Ground state of 7 particles with the Yukawa repulsion exp(−2r)/r on a ring torus

7 identical classical particles lie on the torus (ρ − 1.5)² + z² = 1 (ρ is the distance from the z axis). Each of the 21 pairs adds v = exp(−2r)/r, with r the straight-line distance. Enclose the lowest energy E₀ over all configurations.

Bounds are rounded outwards (lower ones down, upper ones up). Gaps come from the printed bounds.

The tangent in r² at r = 3.82 gives v ≥ 0.00066963 − 3.7264×10⁻⁵r² (rounded outwards). All points lie in a ball of squared radius 6.25, so Σ_pairs r² ≤ 306.25, and E₀ ≥ 0.0026. A regular 7-gon at ρ = 2.5 has the distances 2.169, 3.909, 4.875. Unrounded, they give v = 0.00602, 0.000103, 1.20×10⁻⁵, so E₀ ≤ 0.0430.

The best of 600 numerical descents (point group Cs), with its particles grouped by place on the meridian, and with distances and energies from the unrounded positions:
particles | ρ | z | azimuths φ (°) | nearest r | Σv within
3 | 1.9 to 2.15 | 0.76 to 0.92 | 0 167 263 | 2.34 to 2.43 | 0.00166
2 | 2.372 | −0.489 | 52 115 | 2.378 | 0.00291
2 | 1.964 | −0.886 | 212 315 | 2.338 | 0.00070
Pairs between rows add 0.00751 (1 with 2), 0.01442 (1 with 3), 0.00093 (2 with 3). The total, verified and rounded up, gives E₀ ≤ 0.0282.

Let K(x, x′) = Σ_m K_m(s, s′) cos m(φ − φ′), s being the place on the meridian. If each K_m is a positive semidefinite form in a few functions of s, then Σ_ij K, with i = j included, is a sum of squares. Subtracting it and sharing the one-body terms among the pairs gives E₀ ≥ 21 min [v − 2K(x, x′) + W(x) + W(x′)] with W = −K(x, x)/6. With functions adapted to the trial configuration above, a semidefinite program picks K at sampled positions, and the minimum is then bounded rigorously on small cells that cover all positions. Its dual, the relaxed optimum, is a pair distribution that no configuration need have. The table gives its (uncertified) particle count and mean z in zones cut midway between the rows above, omitting zones with under 0.01 and merging neighbours whose means nearly coincide. Gaps are relative to 7a|v′(a)| = 0.158, with a = 2.34 the median nearest distance.
functions for m = 0, 1, … | relaxed optimum | lower bound | gap | seconds
3 1 | 7 at ≈0 | 0.0026 | 16% | 6.4
4 2 1 | 6.99 at ≈0, 0.01 at −0.85 | 0.0123 | 10% | 6.4
6 3 2 2 1 | 2.71 at 0.81, 2.54 at −0.24, 1.75 at −0.92 | 0.0252 | 1.9% | 6.6
8 5 4 3 2 2 1 | 3.5 at 0.83, 0.04 at −0.4, 3.46 at −0.83 | 0.0261 | 1.3% | 7.9
10 9 7 5 4 3 3 2 1 1 | 3.5 at 0.83, 3.5 at −0.83 | 0.0264 | 1.1% | 10

Of the best kernel's gap of 0.0018 (with shares from unrounded values), 50% is the trial's Σ_ij K, led by m = 2 (20%), m = 1 (16%) and m = 5 (7%). Passing from sampled positions to whole cells loses 1%, and the rest is pairs above the minimum.

In all, 0.0264 ≤ E₀ ≤ 0.0282, a gap of 1.1% against the tangent's 16%.